Electron capture from hydrogen (n = 2) into Li²⁺ (n = 5)

An electron in ℝ³ has H = −½Δ − 3/r_A − 1/r_B in atomic units, with A and B fixed R apart. In ξ = (r_A+r_B)/R and η = (r_B−r_A)/R, the level 5gπ of LiH³⁺ has axial angular momentum m = 1, no node in ξ and 3 nodes in η, and 6hπ has one more in η (the names are those of the united atom). How close do their energies E come for 25 ≤ R ≤ 40?

Bounds are rounded outwards (lower ones down, upper ones up). Percentages and the tables' bounds on the gap come from the printed numbers.

A's n = 5 parabolic state with n₁ = 0, n₂ = 3 has E ≈ −9/50 − 1/R − 15/(2R²) − 125/(3R³), and B's n = 2 state with n₂ = 0 has E ≈ −1/8 − 3/R + 18/R³. To order 1/R these uncertified curves meet at 2/(11/200) = 36.4, and with all their terms at 30.8. Their combinations have 3 + 0 = 3 or 4 nodes in η.

With E = −2p²/R², 2r_Ar_B(H−E) is the sum of X = −∂(ξ²−1)∂ + 1/(ξ²−1) + p²(ξ²−1) − 4Rξ on ξ > 1 and Y = −∂(1−η²)∂ + 1/(1−η²) + p²(1−η²) − 2Rη on |η| < 1. Both levels use X's lowest eigenvalue α, with Y's fourth or fifth β. Those never coincide, so 5gπ and 6hπ can't cross. As α + β grows with p and vanishes at a level, the level is above a trial energy exactly when α + β > 0 there. On Laguerre and Legendre series, X and Y are diagonal plus a sum of squares. Dropping the squares beyond a cut gives exact floors under α and β, and zeroing the coefficients beyond it gives ceilings.
At R = 31 and p = 10.33, 5gπ has α ≤ −93.81 and β ≤ 93.72, so α + β ≤ −0.09, and 6hπ has α ≥ −93.82 and β ≥ 93.93, so α + β ≥ 0.11. In Y, 106.7(1−η²) − 62.00η crests at η = −0.29 with the value 115.7, 22.0 above 5gπ's β ≈ 93.7, so the electron has to tunnel from B to A.

At 31, cuts at N Laguerre and L Legendre terms give:
N | L | 5gπ | 6hπ | apart by at least | time
2 | 10 | [−0.357, −0.221] | [−0.236, −0.206] | overlap | 8 ms
2 | 12 | [−0.241, −0.221] | [−0.224, −0.218] | overlap | 8 ms
2 | 14 | [−0.2255, −0.2221] | [−0.2239, −0.2214] | overlap | 8 ms
3 | 16 | [−0.222411, −0.222345] | [−0.221730, −0.221680] | 0.000615 | 9 ms
3 | 18 | [−0.222362, −0.222352] | [−0.221696, −0.221685] | 0.000656 | 10 ms
4 | 18 | [−0.222355, −0.222352] | [−0.221688, −0.221686] | 0.000664 | 10 ms

From 25 to 40 the two trade places. The last column has each one's probability (uncertified) of being on B's side of the crest in Y's potential.
R | 5gπ | 6hπ | gap ≤ | on B
25 | [−0.247, −0.246] | [−0.236, −0.235] | 0.012 | 0.93, 0.08
30 | [−0.2254, −0.2253] | [−0.2238, −0.2237] | 0.0017 | 0.90, 0.10
30.7 | [−0.22317, −0.22316] | [−0.22238, −0.22237] | 0.00080 | 0.69, 0.31
31 | [−0.2223531, −0.2223530] | [−0.2216869, −0.2216868] | 0.000667 | 0.42, 0.58
31.3 | [−0.22168, −0.22167] | [−0.22090, −0.22089] | 0.00079 | 0.17, 0.83
32 | [−0.2204, −0.2203] | [−0.2189, −0.2188] | 0.0016 | 0.02, 0.98
40 | [−0.211, −0.210] | [−0.200, −0.199] | 0.012 | <0.01, >0.99

A table says nothing between its rows, but the product RE falls as R grows, by the virial theorem. So on a stretch [x, y] the gap is at least (y × 6hπ's floor at y − x × 5gπ's ceiling at x)/y. For instance,
on [38.2, 40], (38.2×0.212 − 40×0.2)/40 ≥ 0.00246;
on [36.8, 38.2], (36.8×0.2138 − 38.2×0.2036)/38.2 ≥ 0.00236;
on [35.7, 36.8], (35.7×0.2151 − 36.8×0.2066)/36.8 ≥ 0.00207;
on [31.036, 31.081], (31.036×0.22226 − 31.081×0.22149)/31.081 ≥ 0.000448;
on [30.991, 31.036], (30.991×0.22237 − 31.036×0.2216)/31.036 ≥ 0.000447;
on [30.946, 30.991], (30.946×0.22248 − 30.991×0.22171)/30.991 ≥ 0.000446;
on [25.8, 26.88], (25.8×0.2422 − 26.88×0.2308)/26.88 ≥ 0.00166;
on [25, 25.8], (25×0.2462 − 25.8×0.2336)/25.8 ≥ 0.00496.
43 stretches prove a gap of at least 0.000400, 76 stretches (1.4 s) prove 0.000600, and 163 stretches (2.8 s) prove 0.000655. So the least gap is in [0.000655, 0.000667], which fixes it to 1.8%; its top end is 0.53% of hydrogen's n = 2 binding energy.

The slopes of the two series differ by 2/R² − 15/R³ − 179/R⁴ = 0.00138 at R = 31.0. With that, Landau–Zener theory (no bound) gives even odds of capture in one passage at the radial speed π(0.000667)²/(2 ln 2 × 0.00138) = 0.00073.